Ranking 5 shapes of H₅⁴⁺

Shape I: Sites 1–5 are fixed at (0,0,0), (0,0,2), (1,0,1), (2,1,1) and (3,2,1), in units of 1.4/√2.
Shape II: Sites 1–5 are fixed at (0,1,1), (1,0,1), (2,0,0), (2,1,1) and (3,2,1), in units of 1.4/√2.
Shape III: Sites 1–5 are fixed at (0,0,2), (1,1,1), (2,0,0), (3,1,1) and (4,2,2), in units of 1.4/√3.
Shape IV: Sites 1–5 are fixed at (0,0,0), (1,0,0), (1,0,1), (1,1,1) and (2,1,1), in units of 1.4.
Shape V: Sites 1–5 are fixed in the xy plane at (0,0), (0,1), (0,2), (1,1) and (2,1), in units of 1.4.
Each site holds a proton. An electron in ℝ³ has H = −½Δ − Σ Zᵢ/rᵢ in atomic units, Zᵢ being the 5 charges and rᵢ its distances to them. How do I, II, III, IV and V rank by the ground energy E, and by E + U with the nuclear repulsion U?

Bounds are rounded outwards (lower ones down, upper ones up). Differences and the percentage come from the printed bounds.

First, each one's point group, its repulsion, and the upper bound from an atomic orbital exp(−Zᵢrᵢ) on the best site:
I (Cs): U = 4/1.4 + 1/√3.92 + 2/√5.88 + 1/2.8 + 2/√13.72 is in [5.0840, 5.0841]. Site 3 feels the potential 3/1.4 + 1/2.8 ≈ 2.50, and gives E ≤ −2.68.
II (C₁): U = 5/1.4 + 1/√3.92 + 2/√5.88 + 1/2.8 + 1/√9.8 is in [5.5778, 5.5779]. Site 4 feels the potential 3/1.4 + 1/1.98 ≈ 2.65, and gives E ≤ −2.80.
III (C₁): U = 4/1.4 + 1/√(7.84/3) + 1/√(15.68/3) + 2/√(21.56/3) + 1/2.8 + 1/√(39.2/3) is in [5.2929, 5.2930]. Site 2 feels the potential 2/1.4 + 1/1.62 + 1/2.68 ≈ 2.42, and gives E ≤ −2.64.
IV (C₂): U = 4/1.4 + 3/√3.92 + 2/√5.88 + 1/√11.76 is in [5.4887, 5.4888]. Site 3 feels the potential 2/1.4 + 2/1.98 ≈ 2.44, and gives E ≤ −2.67.
V (C₂v): U = 4/1.4 + 2/√3.92 + 2/2.8 + 2/√9.8 is in [5.2204, 5.2205]. Site 2 feels the potential 3/1.4 + 1/2.8 ≈ 2.50, and gives E ≤ −2.68.

By Lieb's monotonicity theorem, E can't fall if none of the 10 distances shrinks.
E(II) ≤ E(V): going from one to the other stretches R₁₃ from 2.42 to 2.8, R₃₄ from 1.4 to 1.98 and R₃₅ from 2.42 to 3.13.

Write E = −k²/2. Relative to −½Δ + k²/2, each k/rᵢ has the eigenvalue 1/n on the nth shell of Sturmians (hydrogen orbitals with exponent k) about its site. Raising these to 1/(N+1) past shell N can only strengthen the attraction, and dropping them only weaken it, so finite matrices enclose E (Birman–Schwinger). The table has these enclosures, and how many of the 10 pairs they order.
N | I | II | III | IV | V | by E | by E+U | time
2 | [−3.35, −2.11] | [−3.50, −2.37] | [−3.41, −2.22] | [−3.43, −2.32] | [−3.38, −2.18] | 0 | 0 | 50 ms
4 | [−3.01, −2.81] | [−3.23, −3.11] | [−3.09, −2.93] | [−3.16, −3.05] | [−3.07, −2.93] | 4 | 4 | 80 ms
6 | [−2.972, −2.934] | [−3.209, −3.184] | [−3.066, −3.036] | [−3.139, −3.115] | [−3.048, −3.018] | 9 | 9 | 0.3 s
9 | [−2.9639, −2.9538] | [−3.2030, −3.1950] | [−3.0594, −3.0505] | [−3.1336, −3.1259] | [−3.0407, −3.0318] | 10 | 10 | 3.2 s

With the best bounds above, the differences in E are IV − II in [0.061, 0.078], III − IV in [0.066, 0.084], V − III in [0.009, 0.028] and I − V in [0.067, 0.087]. So II < IV < III < V < I. The widest enclosure is 4.4% of the least difference between II and I, 0.2311. The single orbitals wrongly put I below III, V below III, I below IV and V below IV. The differences in E + U are V − I in [0.049, 0.069], III − V in [0.044, 0.063], IV − III in [0.112, 0.130] and II − IV in [0.011, 0.028]. So I < V < III < IV < II.